Heat-bath dynamics of sequences of 4 letters with forbidden neighbours

Each site of an infinite chain holds one of a, b, c, d. There may be no string ad, bc, bd, cb, cc, da, db or dd. A configuration's weight has a factor 2 for each d. At rate 1 each site is redrawn given all the others. Bound the generator's gap Δ in equilibrium.

All bounds are rounded outwards (lower ones down, upper ones up). The percentage width comes from the printed bounds, as does the percentage after “at least”, which is rounded down.

Minus the generator is H = Σhᵢ, with projectors hᵢ = 1 − (conditional average over site i). In each context, with a dot for that site, the odds of a:b:c:d are
1:1:1:0 in a·a
1:1:0:0 in a·b b·a b·b
1:0:0:2 in c·c
Elsewhere its value is forced.
The moves connect all fillings of 4 or more sites, so only constants are invariant.

H² is H plus anticommutators, and only nearby ones can be negative. They obey {hᵢ,hⱼ} ≥ −c(hᵢ + hⱼ), with c the largest canonical correlation below 1 between the two sites, given the rest. The leading cases, one for each nonzero value:
context | joint weights | c²
a··a | [[1,1,1,0], [1,1,0,0], [1,0,0,0], [0,0,0,0]] | (9x − 1)(4x − 1) = 0, x = 1/4
a··b | [[1,1,0,0], [1,1,0,0], [1,0,0,0], [0,0,0,0]] | 1/6
a··c | [[1,0,0,0], [1,0,0,0], [1,0,0,2], [0,0,0,0]] | 4/9
So c ≤ 2/3: H² ≥ (1 − 2c)H has coefficient −1/3 and fails.

The transfer matrix on a, b, c, d is [[1,1,1,0], [1,1,0,0], [1,0,0,2], [0,0,1,0]]. From x(x³ − 2x² − 3x + 5) = 0 its top eigenvalue is 2.377, with left vector (1, 0.7261, 0.6511, 0.5478) and right (1, 0.7261, 0.6511, 0.2739). Unrounded, these give P(aa) = 0.200, P(ab) = 0.145, P(ac) = 0.130, P(ba) = 0.145, P(bb) = 0.106, P(ca) = 0.130, P(cd) = 0.0714, P(dc) = 0.0714, which add up to 1 before rounding.

Upper bounds. A test function Σₓe^(ikx)uₓ gives Δ ≤ f/S, its Dirichlet form over its variance, per site. Below, [w] is 1 where the string w occurs and 0 elsewhere. For u = [c] − [d] at k = π, f sums probability × rate × |change|² over one direction of each move that contributes: (d→a) 0.0714 × 1/3 × 1; a(c→a)a 0.0842 × 1/3 × 1; a(c→b)a 0.0842 × 1/3 × 1. S is the Fourier sum of the covariances at all distances, and both come from unrounded values. The best few distinct bounds from each length of string, with k the best multiple of π/2 or π/3 for each u:
u | mean | covariance at distance 0, 1, … | k | S | f | Δ ≤
[c] | 0.202 | 0.161, −0.0407, 0.0664 | π | 0.5901 | 0.05614 | 0.0952
[d] | 0.0714 | 0.0663, −0.00510, 0.0202 | π | 0.171 | 0.0238 | 0.140
[a] − [c] | 0.274 | 0.603, −0.136, 0.175 | π | 1.83 | 0.276 | 0.151
[c] − [d] | 0.130 | 0.256, −0.160, 0.115 | π | 1.32 | 0.0799 | 0.0606
[ac] | 0.130 | 0.113, −0.0170, 0.00608 | π | 0.200 | 0.0799 | 0.400
[cd] | 0.0714 | 0.0663, −0.00510, 0.0202 | π | 0.171 | 0.0238 | 0.140
Optimizing u on 2, 3, 4, 5 sites (4, 10, 23, 53 parameters, 0.04 s) gives Δ ≤ 0.0538, 0.0480, 0.0473, 0.0471 at k = π.

Lower bounds. Let εₘ be the least nonzero level of m consecutive terms with the worst fixed boundary. Terms more than 1 apart commute, so their products are ≥ 0, and ‖h‖ ≤ 1. Squaring the block and adding its translates, as Knabe did, then gives Δ ≥ (mεₘ − 1)/(m − 1), which no length below makes positive. Gosset and Mozgunov's weights j(m + 1 − j) on the terms give (ε₇ − 1/12) at m = 7. A semidefinite program also finds a γ for which H² − γH splits into positive m-term pieces and positive distant products, so Δ ≥ γ.
m | largest matrix | εₘ ≥ | that boundary | Gosset–Mozgunov | unknowns in the program | γ | seconds
2 | 6 | 1/3 | a…c | none | 7 | fails (≈ −0.33) | 0.02
3 | 15 | 0.1947 | a…c | none | 57 | fails (≈ −0.094) | 0.03
4 | 33 | 0.1305 | c…c | none | 353 | 0.0224 | 0.1
5 | 78 | 0.1182 | a…a | none | 1996 | 0.0418 | 2
6 | 177 | 0.0968 | c…c | none | – | not run | 0.06
7 | 411 | 0.0891 | c…c | 0.00576 | – | not run | 0.3

So 0.0418 ≤ Δ ≤ 0.0471, a width of 11% of the upper bound. The level ε₇ exceeds Δ by at least 89%.